A random-field ferromagnet on the Shastry–Sutherland lattice, repeating every 24 sites

The infinite Shastry–Sutherland lattice has sites (1,−2), (−2,−1), (2,1), (−1,2), repeated with periods (6,0) and (0,6), with metric R² = x² + y². Spins σ = ±1 have H = −Σ J σσ′ − Σ η σ, with bonds on the pairs at R² = 8 and those at 10. The couplings have periods (18,0) and (0,12). A cell's sites are a (1,−2), b (7,−2), c (13,−2), d (−2,−1), e (4,−1), f (10,−1), g (2,1), h (8,1), i (14,1), j (−1,2), k (5,2), l (11,2), m (1,4), n (7,4), o (13,4), p (−2,5), q (4,5), r (10,5), s (2,7), t (8,7), u (14,7), v (−1,8), w (5,8), x (11,8). Two letters name a bond, which may cross into the next cell. Unless listed, J = 1 and η = 0.

Sample 1: η = −1 on i, s, t; η = −2 on d; η = 2 on e, k; η = −3 on j, x; η = −4 on g; η = 4 on n; η = −5 on v; η = 5 on f.
Sample 2: η = 1 on p; η = −2 on k; η = 2 on c, v; η = −3 on d, e, s; η = 3 on j; η = 4 on o; η = −5 on x.
Sample 3: η = −1 on a; η = 1 on l; η = −2 on n; η = 2 on c; η = −3 on f, s; η = 3 on g, r, x; η = −4 on b, i; η = 4 on h, k; η = −5 on j; η = 5 on e.
Sample 4: η = −1 on a, l; η = 1 on m; η = −2 on n; η = −3 on b, e, o, t; η = 3 on q; η = −4 on r; η = 4 on p, x; η = 5 on i.

Bound each sample's ground-state energy per cell, E₀, over all configurations of the infinite lattice.

Per cell, E = −S + 2W, where S is the sum of the strengths |J| and |η|, and W is that sum over the broken (positive) terms. A path of bonds between opposite fields, written [a…b], must break a bond or an end's field. If such paths are weighted so that those through each term add to at most its strength, their total weight is at most W. Those tried here repeat no letter and have at most 6 terms.

Sample 1 has S = 93. Its shortest candidates have 3 terms ([eg], [fx], [gk], [nt]), and the best weights give W ≥ 4. Breaking eg, fx, gk, nt in every cell would pay for these, but gives [dcf] no break. Allowing up to 4, 5 terms (28, 128 candidates) gives 10, 13.
The certificate puts weight 1 on [eg], [fx], [dcf], [gkn], [daek], [ewtx], [fhbt], [fbws], [flij], [iorn], [jmqk], [ntrx], [nqsv]. So E₀ ≥ −93 + 2·13 = −67.
Setting σ = −1 on the whole cell breaks e, f, k, n (a single letter is a field), so W = 13 and E₀ = −67. The shortest paths proved 31% of W.

Sample 2 has S = 88. Its shortest candidates have 3 terms ([cd], [cx], [dj], [dv], [sv]), and the best weights give W ≥ 5. Breaking cd, cx, dj, dv, sv in every cell would pay for these, but gives [cux] no break. Allowing up to 4, 5 terms (24, 105 candidates) gives 11, 12.
The certificate puts weight 1 on [cx], [cd], [dj], [sv], [dio], [egj], [jms], [oux], [orx], [sav], [kgmp], [olfx]. So E₀ ≥ −88 + 2·12 = −64.
Setting σ = −1 on the whole cell breaks c, j, o, p, v, so W = 12 and E₀ = −64. The shortest paths proved 42% of W.

Sample 3 has S = 107. Its shortest candidates have 3 terms ([ae], [ag], [be], [bh], [cf], [ci], [fh], [fl], [fx], [gj], [hn], [il], [kn], [nr]), and the best weights give W ≥ 11. Breaking be, bh, cf, ci, fh, fx, gj, a, l, n in every cell would pay for these, but gives [bwe] no break. Allowing up to 4, 5 terms (67, 242 candidates) gives 19, 21.
The certificate puts weight 1 on [ag], [bh], [be], [ci], [fh], [fx], [gj], [hn], [il], [kn], [bwe], [btx], [cdi], [flh], [gmj], [ior], [eadj], [jpux], [kqms], [rtws], [rnqs]. So E₀ ≥ −107 + 2·21 = −65.
Setting σ = +1 only on e, g, h, k breaks ae, ag, be, bh, ew, fh, gj, gm, hl, hn, kn, kq, c, l, r, x, so W = 21 and E₀ = −65. The shortest paths proved 52% of W.

Sample 4 has S = 97. Its shortest candidates have 3 terms ([il], [io], [nq], [op], [rx], [tx]), and the best weights give W ≥ 6. Breaking il, io, nq, op, rx, tx in every cell would pay for these, but gives [avp] no break. Allowing up to 4, 5 terms (38, 176 candidates) gives 12, 16.
The certificate puts weight 1 on [io], [op], [rx], [tx], [avp], [ilr], [lfx], [nkq], [oux], [qwt], [bwsq], [bfci], [egji], [eadi], [ekgm], [nqmp]. So E₀ ≥ −97 + 2·16 = −65.
Setting σ = −1 only on b, e, f, h, k, l, n, o, r, t, w breaks ae, cf, eg, fx, gk, il, io, kq, nq, op, ou, qw, rx, sw, tx, a, so W = 16 and E₀ = −65. The shortest paths proved 38% of W.

All this took 0.2 s, with the cell's paths already listed.